Periodic minorants for the fluxonium potential φ² + 6 cos φ

A Josephson junction shunted by an inductor, at half a flux quantum, has H = 4n² + V in units of its charging energy, with V = φ² + 6 cos φ. Here n = −i d/dφ, and φ runs over the whole line. Bound the two lowest levels, E₀ and E₁.

Bounds, including those on π² and E₁ − E₀, are rounded outwards (lower ones down, upper ones up). Gaps come from the printed numbers.

Replacing the cosine by −6 leaves an oscillator of frequency 4, so E₀ ≥ −4.00 and E₁ ≥ 0. To do better, take a whole number M, put z = cos(φ/M), and keep the first J of the positive terms in φ² = M²[2(1 − z) + (1/3)(1 − z)² + (4/45)(1 − z)³ + …], for |φ| ≤ πM. Neumann cuts at ±πM only lower the levels, so in each parity the lesser of the inner level and the least V outside is a lower bound. With M = 2, V > 33.2 outside, as π² > 9.8, and J = 1 gives V ≥ 12z² − 8z + 2 inside. The inner problem's lowest even and odd states ψ have the sign of a factor G, so μₜ = ∫zᵗGψ dφ are moments of a positive measure (Handy and Bessis). Write (H − E)Gh(z) = GR, with primes for d/dz. Then ∫GRψ dφ = 0 is their recursion.
For E₀, with G = 1 and μ₀ = 1:
  R = (z² − 1)h″ + zh′ + (12z² − 8z + 2 − E)h
  12μₜ₊₂ − 8μₜ₊₁ + [(t² + 2) − E]μₜ − t(t − 1)μₜ₋₂ = 0
  μ₂ = (−2 + E + 8μ₁)/12
  μ₃ = (−4 + 2E + 7μ₁ + 3Eμ₁)/36
  μ₄ = (76 − 8E + 3E² − 88μ₁ + 48Eμ₁)/432
At E = 3.26,
  h = z⁶ + 1000z⁵ + 200z⁴ − 3500z³ − 1800z² + 3360z + 2620
  h′ = 6z⁵ + 5000z⁴ + 800z³ − 10500z² − 3600z + 3360
  h″ = 30z⁴ + 20000z³ + 2400z² − 21000z − 3600
  R = 12z⁸ + 11992z⁷ − 5565.26z⁶ − 19860z⁵ + 9318z⁴ + 7630z³ − 2772z² − 833.6z + 298.8
R is positive for −1 < z < 1, with minimum 27 at z ≈ 0.334. As h > 0 too, the local energy E + R/h exceeds E, and E₀ > 3.26 (Barta).
For E₁, with G = sin(φ/4) and μ₀ = 1:
  R = (z² − 1)h″ + (2z + 1)h′ + (12z² − 8z + 2.25 − E)h
  12μₜ₊₂ − 8μₜ₊₁ + [0.25(4t² + 4t + 9) − E]μₜ + tμₜ₋₁ − t(t − 1)μₜ₋₂ = 0
  μ₂ = (−9 + 4E + 32μ₁)/48
  μ₃ = (−30 + 8E + 13μ₁ + 12Eμ₁)/144
  μ₄ = (1083 − 248E + 48E² − 3904μ₁ + 768Eμ₁)/6912
At E = 3.77,
  h = z⁶ + 2z⁵ − 3z⁴ − 9z³ + 0.6z² + 13.3z + 7.83
  h′ = 6z⁵ + 10z⁴ − 12z³ − 27z² + 1.2z + 13.3
  h″ = 30z⁴ + 40z³ − 36z² − 54z + 1.2
  R = 12z⁸ + 16z⁷ − 11.52z⁶ − 21.04z⁵ + 3.76z⁴ + 8.48z³ − 0.752z² − 1.056z + 0.1984
R is positive for −1 < z < 1, with minimum 0.012 at z ≈ 0.258. Also h > 0, so E₁ > 3.77.

The table has the best bounds found for other M and J too, each with an exactly checked h. Diagonalization guides the choice of M, E and the highest moment, and the times leave out the lower orders run first. The gap is from E₀'s lower bound to its best upper bound, which is given below, relative to E₁ − E₀ ≈ 0.730.

M | J | highest moment in either parity | E₀ ≥ | E₁ ≥ | gap | seconds
2 | 1 | 12 | 3.32 | 3.79 | 0.87 | 0.2
2 | 2 | 12 | 3.81 | 4.46 | 0.19 | 0.2
3 | 1 | 16 | 3.69 | 4.30 | 0.36 | 0.3
3 | 3 | 20 | 3.9471 | 4.6735 | 0.0066 | 0.4
4 | 4 | 24 | 3.95183 | 4.68128 | 1.6×10⁻⁴ | 0.6
5 | 8 | 32 | 3.95194968 | 4.68148780 | 2.7×10⁻⁷ | 2

For M = 3 and J = 3 the potential is 23.2z³ + 5.4z² − 44.4z + 21.8. Moments up to z⁴, z⁸, z¹², z¹⁶ and z²⁰ give E₀ ≥ 1.4, 3.48, 3.937, 3.9470 and 3.9471.

From above, a Gaussian of variance v, and φ times it, have the energies
  1/v + v + 6 exp(−0.5v)
  3/v + 3v + 6(1 − v) exp(−0.5v)

oscillator states of each parity | v | E₀ ≤ | E₁ ≤
1 | 2 | 4.71 | 5.30
4 | 0.7 | 3.95208 | 4.68174
12 | 0.7 | 3.95194988 | 4.68148849
45 | 0.4 | 3.95194988 | 4.68148849

So the best bounds put the transition energy E₁ − E₀ in [0.72953792, 0.72953881].